The low levels of Li₂He₂H₄¹³⁺ as a piece of the triangular lattice

Nuclei 1–8, of charges 2, 3, 1, 1, 1, 1, 3, 2, are fixed in the xy plane at (0,2), (1,1), (2,0), (2,2), (4,0), (4,2), (5,1) and (6,2), with x in units of 0.3 and y in units of 0.3√3. An electron in ℝ³, at distances r₁, …, r₈ from them, has H = −½Δ − 2/r₁ − 3/r₂ − 1/r₃ − 1/r₄ − 1/r₅ − 1/r₆ − 3/r₇ − 2/r₈ in atomic units. Which levels lie below −10.125, and in what order?

Bounds are rounded outwards (lower ones down, upper ones up). Gaps come from the printed bounds.

The point group C₂v makes the sites within {1,8}, {2,7}, {3,5} and {4,6} equivalent. Its 4 symmetry sectors are named here by a function that belongs to each, about the centroid, (s) being the invariant one. The second level of (s) is called 2(s). One s orbital on each of the 8 sites spans 4×(s) and 4×(x), and the 24 p orbitals span 8×(s), 8×(x), 4×(z) and 4×(xz).

The table gives the distances Rᵢⱼ and, from their unrounded values, the potential of the other charges Zⱼ and ⟨H⟩ (rounded up) in each nucleus's own 1s orbital.
site | to 1 | to 2 | to 3 | to 4 | to 5 | to 6 | to 7 | to 8 | Σ Zⱼ/Rᵢⱼ | 1s energy
1 | 0 | 0.6 | 1.2 | 0.6 | 1.59 | 1.2 | 1.59 | 1.8 | 12.0 | −12.5
2 | 0.6 | 0 | 0.6 | 0.6 | 1.04 | 1.04 | 1.2 | 1.59 | 12.4 | −16.3
3 | 1.2 | 0.6 | 0 | 1.04 | 0.6 | 1.2 | 1.04 | 1.59 | 14.3 | −9.94
4 | 0.6 | 0.6 | 1.04 | 0 | 1.2 | 0.6 | 1.04 | 1.2 | 16.3 | −10.5

By Birman–Schwinger, the levels below −(4.5)²/2 are as many as the eigenvalues above 4.5 of Σ ZᵢPᵢₙ/n, where Zᵢ is site i's charge and Pᵢₙ projects on its shell n of Sturmians (hydrogen orbitals with exponent 4.5) in the inner product of −½Δ + 10.125. Past shell N, replacing 1/n by 0 can only lower that count, and by 1/(N+1) only raise it. The larger count is finite once 14/(N+1) < 4.5, from N = 3 on. Interval arithmetic gives these numbers of levels in each sector, and of states in all:
N | (s) | (x) | (z) | others | states | time
2 | ≥1 | ≥0 | ≥0 | ≥0 | ≥1 | 7 ms
3 | 1–4 | 1–4 | 0–1 | 0–1 | 2–10 | 20 ms
4 | 2–4 | 1–2 | 0–1 | 0 | 3–7 | 30 ms
6 | 3 | 1–2 | 1 | 0 | 5–6 | 90 ms
8 | 3 | 2 | 1 | 0 | 6 | 0.3 s
So exactly 6 states, not counting spin, lie below −10.125.

Moving the exponent from 4.5 until a count changes encloses each level E.
level | N=4 (0.1 s) | N=6 (0.3 s) | N=10 (2.2 s) | functions | last gap/(−E)
1(s) | [−18.3, −16.0] | [−17.74, −17.23] | [−17.614, −17.524] | 880 | 0.5%
2(s) | [−13.2, −11.0] | [−12.67, −12.31] | [−12.588, −12.542] | 880 | 0.4%
3(s) | [−12.3, −8.2] | [−11.52, −10.74] | [−11.35, −11.23] | 880 | 1%
1(x) | [−17.3, −13.4] | [−16.43, −15.58] | [−16.23, −16.07] | 880 | 1%
2(x) | [−12.1, −7.5] | [−10.99, −9.99] | [−10.74, −10.58] | 880 | 2%
1(z) | [−10.9, −9.7] | [−10.71, −10.56] | [−10.684, −10.673] | 660 | 0.1%
Of 11 pairs of levels in different sectors, these columns order 6, 9 and 10. N = 10 proves 1(s) < 1(x) < 2(s) < 3(s) < (2(x), 1(z), overlapping).

The counts are also what Lehmann's method needs. If (H−λ)(H+10.125) is negative on the span of m independent trial functions of a sector, the top m of its counted levels lie above λ. With Ritz's upper bounds, even-tempered s, p, d and f Gaussians of that symmetry give
1(x) in [−16.172048, −16.171971] and 2(x) in [−10.68960, −10.68922] (428 functions, 41 s);
1(z) in [−10.6917, −10.6816] (180 functions, 22 s).
Taking the better of each pair of bounds, 1(s) < 1(x) < 2(s) < 3(s) < 2(x) < 1(z).

The first excitation, to 1(x), costs between 1.35 and 1.45.

With all lengths times 0.5, N = 10 gives 1(s) in [−29.005, −28.970], 1(x) in [−22.715, −22.644], 2(s) in [−17.733, −17.711], 3(s) in [−13.17, −13.14], 2(x) in [−11.811, −11.752] and 1(z) in [−15.3639, −15.3579]. So on the way 3(s) crosses 1(z) and 2(x) crosses 1(z).